Where the heavier nuclei go in HeH₄⁵⁺ as an uneven chain

Sites 1–5 are fixed on the z axis at 0, 0.7, 1.75, 3.15 and 3.85. Arrangement I has He on 1; II has He on 2; III has He on 3; IV has He on 4; V has He on 5. The other sites hold protons. An electron in ℝ³ has H = −½Δ − Σ Zᵢ/rᵢ in atomic units, Zᵢ being the 5 charges and rᵢ its distances to them. How do I, II, III, IV and V rank by the ground energy E, and by E + U with the nuclear repulsion U?

Bounds are rounded outwards (lower ones down, upper ones up). Differences and the percentage come from the printed bounds.

First, each one's point group, its repulsion, and the upper bound from an atomic orbital exp(−Zᵢrᵢ) on the best site:
I (C∞v): U = 3/0.7 + 1/1.05 + 1/1.4 + 2/1.75 + 1/2.1 + 1/2.45 + 3/3.15 + 2/3.85 is in [9.45145, 9.45146]. Site 1 feels the potential 1/0.7 + 1/1.75 + 1/3.15 + 1/3.85 ≈ 2.58, and gives E ≤ −4.36.
II (C∞v): U = 3/0.7 + 2/1.05 + 1/1.4 + 1/1.75 + 1/2.1 + 2/2.45 + 3/3.15 + 1/3.85 is in [9.98082, 9.98083]. Site 2 feels the potential 1/0.7 + 1/1.05 + 1/2.45 + 1/3.15 ≈ 3.11, and gives E ≤ −4.85.
III (C∞v): U = 2/0.7 + 2/1.05 + 2/1.4 + 2/1.75 + 2/2.1 + 1/2.45 + 2/3.15 + 1/3.85 is in [9.58853, 9.58854]. Site 3 feels the potential 1/1.05 + 1/1.4 + 1/1.75 + 1/2.1 ≈ 2.71, and gives E ≤ −4.65.
IV (C∞v): U = 3/0.7 + 1/1.05 + 2/1.4 + 1/1.75 + 1/2.1 + 2/2.45 + 3/3.15 + 1/3.85 is in [9.74273, 9.74274]. Site 4 feels the potential 1/0.7 + 1/1.4 + 1/2.45 + 1/3.15 ≈ 2.87, and gives E ≤ −4.64.
V (C∞v): U = 3/0.7 + 1/1.05 + 1/1.4 + 1/1.75 + 2/2.1 + 1/2.45 + 3/3.15 + 2/3.85 is in [9.35621, 9.35622]. Site 5 feels the potential 1/0.7 + 1/2.1 + 1/3.15 + 1/3.85 ≈ 2.48, and gives E ≤ −4.27.

By Lieb's monotonicity theorem, E can't fall if none of the 10 distances shrinks. No matching of equal nuclei does that for any two of I, II, III, IV and V.

Write E = −k²/2. Relative to −½Δ + k²/2, each k/rᵢ has the eigenvalue 1/n on the nth shell of Sturmians (hydrogen orbitals with exponent k) about its site. Raising these to 1/(N+1) past shell N can only strengthen the attraction, and dropping them only weaken it, so finite matrices enclose E (Birman–Schwinger). The table has these enclosures, and how many of the 10 pairs they order.
N | I | II | III | IV | V | by E | by E+U | time
2 | [−6.15, −3.53] | [−6.24, −3.78] | [−5.80, −3.37] | [−6.15, −3.51] | [−6.13, −3.37] | 0 | 0 | 70 ms
4 | [−5.08, −4.07] | [−5.30, −4.40] | [−4.93, −4.38] | [−5.11, −4.17] | [−4.98, −3.90] | 0 | 0 | 70 ms
6 | [−4.81, −4.39] | [−5.08, −4.74] | [−4.82, −4.66] | [−4.87, −4.51] | [−4.68, −4.23] | 1 | 0 | 0.1 s
8 | [−4.73, −4.55] | [−5.02, −4.87] | [−4.784, −4.721] | [−4.81, −4.65] | [−4.60, −4.40] | 6 | 5 | 0.2 s
12 | [−4.688, −4.634] | [−4.988, −4.945] | [−4.769, −4.747] | [−4.768, −4.723] | [−4.550, −4.490] | 9 | 7 | 0.3 s

N = 12 leaves open III/IV in E, and I/V, II/IV, III/V in E + U. The ground state is invariant under its point group, and the same shells give a floor ρ under the second invariant level. So an invariant Gaussian trial function with variance σ² has Temple's E ≥ ⟨H⟩ − σ²/(ρ − ⟨H⟩).
I: 255 functions (8.8 s) give E ≤ ⟨H⟩ ≤ −4.669036 and σ² ≤ 0.000161; with ρ = −3.44, E(I) ≥ −4.669036 − 0.000161/1.229036 ≥ −4.66917.
II: 255 functions (8.9 s) give E ≤ ⟨H⟩ ≤ −4.973305 and σ² ≤ 0.000164; with ρ = −3.48, E(II) ≥ −4.973305 − 0.000164/1.493305 ≥ −4.97342.
III: 255 functions (9.0 s) give E ≤ ⟨H⟩ ≤ −4.760919 and σ² ≤ 0.000135; with ρ = −3.54, E(III) ≥ −4.760919 − 0.000135/1.220919 ≥ −4.76103.
IV: 255 functions (8.7 s) give E ≤ ⟨H⟩ ≤ −4.752347 and σ² ≤ 0.000185; with ρ = −3.64, E(IV) ≥ −4.752347 − 0.000185/1.112347 ≥ −4.75252.
V: 255 functions (8.7 s) give E ≤ ⟨H⟩ ≤ −4.528952 and σ² ≤ 0.000169; with ρ = −3.56, E(V) ≥ −4.528952 − 0.000169/0.968952 ≥ −4.52913.

With the best bounds above, the differences in E are III − II in [0.21227, 0.21251], IV − III in [0.00839, 0.00869], I − IV in [0.08317, 0.08349] and V − I in [0.13990, 0.14022]. So II < III < IV < I < V. The widest enclosure is 0.040% of the least difference between II and V, 0.444175. Despite a smaller U, III binds the electron better than IV. The differences in E + U are V − I in [0.04465, 0.04499], III − V in [0.00023, 0.00055], IV − III in [0.16258, 0.16290] and II − IV in [0.01700, 0.01732]. So I < V < III < IV < II. I beats V although its nuclei repel more.